Two-electron density-matrix bounds for doublet FeCH, (13e, 11o)

The model geometry, chosen for the doublet, is linear, with these bond lengths in Å: Fe–C 1.59; C–H 1.11. H is the Coulomb Hamiltonian of 13 electrons in the 11 natural orbitals of a ²A₂ CASSCF/def2-SVP solution, with 10 inner orbitals (6 a₁, 2 b₁, 2 b₂) kept full. This finite model is defined by its integrals in double precision, and its lower bounds say nothing about the continuum.

Orbitals (C2v labels; main atomic weights):
1 (a₁): Fe 3dδ
2 (a₁): σ(Fe–C, C–H); C 2s 68%, H 1s 15%
3 (a₁): σ(Fe–C, C–H); C 2p 53%, H 1s 29%
4 (a₁): σ on Fe; Fe 3d 72%, Fe 4s 19%
5 (b₁), 6 (b₂): π(Fe–C); Fe 3d 55%, C 2p 44%
7 (a₂): Fe 3dδ
8 (b₁), 9 (b₂): π*(Fe–C); C 2p 54%, Fe 3d 44%
10 (a₁): σ*(Fe–C); Fe 4s 46%, Fe 3d 26%
11 (a₁): σ*(C–H); H 1s 53%, C 2p 31%

The determinant Φ with occupations |22222210000⟩ and unpaired spins up lies at −1300.2512 hartree. E is H's lowest doublet eigenvalue, in millihartree (mEh) from there, and −E will be called the correlation energy. How closely does each positivity condition bound E, and what does it forbid?

Energy bounds are rounded outwards (lower ones down, upper ones up). The gaps and percentages that follow come from the printed numbers, and are rounded down where marked ≥.

⟨H⟩ is linear in the one- and two-electron density matrices (the moments), so its minimum under conditions that every state obeys is a lower bound, here certified in interval arithmetic. The minimizing moments are called the optimum. With annihilators a, occupations n = a†a and their total N, ⟨B†B⟩ ≥ 0 for any linear combination B of monomials aa (D), a†a† (Q) or a†a (G). For aaa (T1) or a†aa (T2), the three-electron terms cancel in ⟨B†B + BB†⟩ ≥ 0. T2′ is ⟨B†B + CC†⟩ ≥ 0, where C is of type a†aa and B adds single annihilators to it. The moments are averaged over the doublet (Ψ's below, too), and obey the sum rules ⟨S²⟩ = 3/4 and ⟨X(N − 13)⟩ = 0 for X = 1 or a†a. So the 13 electrons form 24 singlet and 54 triplet pairs, and the 9 holes 12 and 24. The 1,117 distinct moments fill blocks of these sizes.
operators | A₁ | A₂ | B₁ | B₂
D, Q, spin 0 | 28 | 10 | 14 | 14
D, Q, spin 1 | 17 | 10 | 14 | 14
G, spin 0 | 45 | 20 | 28 | 28
G, spin 1 | 45 | 20 | 28 | 28
T1, spin 1/2 | 132 | 92 | 108 | 108
T1, spin 3/2 | 36 | 41 | 44 | 44
T2, spin 1/2 | 402 | 277 | 326 | 326
T2, spin 3/2 | 168 | 133 | 152 | 152

H couples Φ by V = 218 mEh to a function with occupations |22220212000⟩ that lies Δ = 429 above it, so those two alone reach about Δ/2 − √(V² + Δ²/4) = −91. Full CI (18,886 ²A₂ functions) gives a state Ψ with the leading weights |22222210000⟩ 0.677, |22220212000⟩ 0.046, |22222010200⟩ 0.046, |22221111100⟩ 0.040, |22221211000⟩ 0.030, |22222110100⟩ 0.030 and occupations 1.990, 1.981, 1.975, 1.889, 1.746, 1.746, 1.000, 0.260, 0.260, 0.129, 0.024. Another doublet lies only about 4.7 mEh higher, so an optimum may resemble a mixture of states more than Ψ. Ψ proves E ≤ −333.02 and is numerically exact, so a lower bound's gap to that is its own slack. Among cheaper upper bounds, CISD (256 functions) gives −263, CISDT (1,642 functions) gives −277 and CISDTQ (5,806 functions) gives −325.2, with excitations counted by orbital occupations.

In the ladder, Pauli caps each spin orbital at one electron. An eigenvalue is the least value of a condition's mean square over B with coefficients of norm 1, and the last column has those below −10⁻⁵ of the next two conditions, at each optimum.
conditions | E ≥ | gap | gap over −E | seconds | eigenvalues
D | −17919 | 17585.98 | 5281% | 0.4 | Q −5.5, G −36
D+Pauli | −13766 | 13432.98 | 4034% | 0.5 | Q −1.0, G −9.7
DQ | −5134 | 4800.98 | 1442% | 0.6 | G −3.3, T1 −0.50
DG | −458.6 | 125.58 | 38% | 0.8 | Q −0.38, T1 −0.37
DQG | −406.1 | 73.08 | 22% | 0.8 | T1 −0.041, T2 −0.062
DQG+T1 | −388.8 | 55.78 | 17% | 2.0 | T2 −0.039, T2′ −0.066
DQG+T2 | −360.6 | 27.58 | 8.3% | 16 | T1 −0.0029, T2′ −0.021
DQG+T1+T2 | −360.5 | 27.48 | 8.3% | 19 | T2′ −0.021
DQG+T1+T2′ | −343.14 | 10.12 | 3.0% | 23 | –

D alone lets orbital 4 [σ on Fe] hold 4.18 electrons, and Pauli closes 24% of the D gap.

The D+Pauli optimum violates Q, for example on orbitals 5, 6 [π(Fe–C)]. For B = a†₅↑a†₆↑, B†B = (1−n₅↑)(1−n₆↑) = 1 − n₅↑ − n₆↑ + n₅↑n₆↑ has the mean 0.024 in Ψ, but −0.732 in that optimum. In all, Q closes 64% of the D+Pauli gap. Imposing this inequality alone gains next to nothing. All of Q on these 2 orbitals gives E ≥ −13735, or 0.4% of the gain from Q.

The DQ optimum violates G, for example on orbitals 5, 6 [π(Fe–C)] and 8, 9 [π*(Fe–C)]. Take B₁ = a†₆↓a₉↓ and B₂ = a†₅↑a₈↑.
rounded mean of | Ψ | DQ
B₁†B₁ = (1−n₆↓)n₉↓ = n₉↓ − n₆↓n₉↓ | 0.103 | −0.068
B₂†B₂ = (1−n₅↑)n₈↑ = n₈↑ − n₅↑n₈↑ | 0.103 | −0.068
B₁†B₂ = a†₉↓a₆↓a†₅↑a₈↑ = −a†₅↑a†₉↓a₈↑a₆↓ | −0.014 | 1.157
The last column's −0.068 for B₁ is already impossible, and the cross term makes it worse. For B = B₁ − B₂, ⟨B†B⟩ = −0.068 − 0.068 − 2×1.157 = −2.450, against 0.234 in Ψ. In all, G closes 98% of the DQ gap. Imposing this 2×2 block alone gains next to nothing. All of G on these 4 orbitals gives E ≥ −5113, or 0.4% of the gain from G.

The DG optimum violates Q, for example on orbital 1 [Fe 3dδ]. For B = a†₁↑a†₁↓, B†B = (1−n₁↑)(1−n₁↓) = 1 − n₁↑ − n₁↓ + n₁↑n₁↓ has the mean 0.003 in Ψ, but −0.122 in that optimum. In all, Q closes 42% of the DG gap. Imposing this inequality alone gives E ≥ −456.5, or 4.0% of the gain from Q.

The DQG optimum violates T1, for example on orbitals 1 [Fe 3dδ], 6 [π(Fe–C)], 7 [Fe 3dδ] and 8, 9 [π*(Fe–C)]. Take B₁ = a₇↑a₆↑a₁↑ and B₂ = a₉↑a₈↑a₆↑ (braces are anticommutators).
rounded mean of | Ψ | DQG
{B₁†, B₁} = n₁↑n₆↑n₇↑ + (1−n₁↑)(1−n₆↑)(1−n₇↑) = 1 − n₁↑ − n₆↑ − n₇↑ + n₁↑n₆↑ + n₁↑n₇↑ + n₆↑n₇↑ | 0.428 | 0.389
{B₂†, B₂} = n₆↑n₈↑n₉↑ + (1−n₆↑)(1−n₈↑)(1−n₉↑) | 0.016 | 0.000
{B₁†, B₂} = −[n₆↑ + (1−n₆↑)]a†₁↑a†₇↑a₉↑a₈↑ = −a†₁↑a†₇↑a₉↑a₈↑ | −0.010 | −0.073
In the last column B₂ has a mean square of about zero, which by Cauchy–Schwarz leaves no room for such a cross term. For B = B₁ + 4B₂, ⟨B†B + BB†⟩ = 0.389 + 16×0.000 − 8×0.073 = −0.195, against 0.604 in Ψ. In all, T1 closes 24% of the DQG gap. Imposing this 2×2 block alone gains next to nothing. All of T1 on these 5 orbitals gives E ≥ −405.5, or 3.5% of the gain from T1.

The DQG optimum violates T2, for example on orbitals 1 [Fe 3dδ], 4 [σ on Fe], 6 [π(Fe–C)] and 9 [π*(Fe–C)]. Take B₁ = a†₄↓a₉↑a₆↑ and B₂ = a†₁↓a₉↑a₆↑.
rounded mean of | Ψ | DQG
{B₁†, B₁} = (1−n₄↓)n₆↑n₉↑ + n₄↓(1−n₆↑)(1−n₉↑) = n₄↓ − n₄↓n₆↑ − n₄↓n₉↑ + n₆↑n₉↑ | 0.022 | 0.012
{B₂†, B₂} = (1−n₁↓)n₆↑n₉↑ + n₁↓(1−n₆↑)(1−n₉↑) | 0.025 | 0.005
{B₁†, B₂} = −[n₆↑n₉↑ − (1−n₆↑)(1−n₉↑)]a†₁↓a₄↓ = (1 − n₆↑ − n₉↑)a†₁↓a₄↓ | 0.000 | 0.015
In the last column the cross term's size exceeds the Cauchy–Schwarz limit √(0.012×0.005) = 0.008. For B = B₁ − B₂, ⟨B†B + BB†⟩ = 0.012 + 0.005 − 2×0.015 = −0.013, against 0.047 in Ψ. In all, T2 closes 62% of the DQG gap. Imposing this 2×2 block alone gains next to nothing. All of T2 on these 4 orbitals gains next to nothing.

The DQG+T1 optimum violates T2, for example on orbitals 1 [Fe 3dδ], 4 [σ on Fe], 7 [Fe 3dδ] and 10 [σ*(Fe–C)]. Take B₁ = a†₇↓a₁₀↑a₇↑, B₂ = a†₁↓a₁₀↑a₁↑ and B₃ = a†₁₀↓a₁₀↑a₄↑.
rounded mean of | Ψ | DQG+T1
{B₁†, B₁} = n₇↑(1−n₇↓)n₁₀↑ + (1−n₇↑)n₇↓(1−n₁₀↑) = n₇↓ − n₇↑n₇↓ + n₇↑n₁₀↑ − n₇↓n₁₀↑ | 0.492 | 0.340
{B₂†, B₂} = n₁↑(1−n₁↓)n₁₀↑ + (1−n₁↑)n₁↓(1−n₁₀↑) | 0.002 | 0.221
{B₃†, B₃} = n₄↑n₁₀↑(1−n₁₀↓) + (1−n₄↑)(1−n₁₀↑)n₁₀↓ | 0.019 | 0.007
{B₁†, B₂} = [n₁₀↑ + (1−n₁₀↑)]a†₁↓a†₇↑a₇↓a₁↑ = a†₁↓a†₇↑a₇↓a₁↑ | 0.000 | 0.018
{B₁†, B₃} = −[n₁₀↑ + (1−n₁₀↑)]a†₇↑a†₁₀↓a₇↓a₄↑ = −a†₇↑a†₁₀↓a₇↓a₄↑ | −0.054 | −0.055
{B₂†, B₃} = [n₁₀↑ + (1−n₁₀↑)]a†₁↑a†₁₀↓a₄↑a₁↓ = a†₁↑a†₁₀↓a₄↑a₁↓ | 0.000 | −0.039
For B = B₁ + B₂ + 5B₃, the last column gives ⟨B†B + BB†⟩ = 0.340 + 0.221 + 25×0.007 + 2×0.018 − 10×0.055 − 10×0.039 = −0.168, against 0.429 in Ψ. In all, T2 closes 51% of the DQG+T1 gap. Imposing this 3×3 block alone gives E ≥ −388.6, or 0.7% of the gain from T2. All of T2 on these 4 orbitals gives E ≥ −388.5, or 1.1% of that gain.

T2′ closes 63% of the DQG+T1+T2 gap. Its eigenvalue −0.021 at that optimum belongs to B = 0.68 a₅↑ + 0.29 a₈↑ + 0.17 a†₅↓a₈↓a₈↑ + 0.14 a†₆↑a₇↑a₁↑ − 0.14 n₈↑a₅↑ + …

The optima's moments, here and above, are uncertified. In this selection, n with no arrow counts both spins, and S is an orbital's spin.
rounded mean of | Ψ | DQG+T1+T2′ | DQG+T1 | DQG | DQ
n₁ | 1.990 | 1.811 | 1.535 | 1.517 | 1.471
n₂ | 1.981 | 1.978 | 1.971 | 1.959 | 1.565
n₃ | 1.975 | 1.972 | 1.956 | 1.955 | 1.290
n₄ | 1.889 | 1.880 | 1.861 | 1.852 | 1.343
n₅, n₆ | 1.746 | 1.736 | 1.747 | 1.752 | 1.013
n₇ | 1.000 | 1.148 | 1.306 | 1.306 | 1.005
n₈, n₉ | 0.260 | 0.286 | 0.338 | 0.354 | 0.993
n₁₀ | 0.129 | 0.142 | 0.170 | 0.163 | 1.305
n₁₁ | 0.024 | 0.026 | 0.031 | 0.034 | 1.008
a†₈↑a†₈↓a₅↓a₅↑ | −0.234 | −0.231 | −0.241 | −0.237 | −0.083
a†₁₀↑a†₁₀↓a₄↓a₄↑ | −0.145 | −0.146 | −0.168 | −0.181 | −0.001
a†₁₁↑a†₁₁↓a₃↓a₃↑ | −0.073 | −0.074 | −0.085 | −0.097 | 0.000
S₅·S₆ | −0.030 | −0.032 | −0.048 | −0.050 | −0.473
S₈·S₉ | −0.030 | −0.030 | −0.051 | −0.045 | −0.477

So −343.14 ≤ E ≤ −333.02. CISD provably holds at least 263/406.1 ≥ 64.7% of the correlation energy by DQG, and 263/343.14 ≥ 76.6% by DQG+T1+T2′.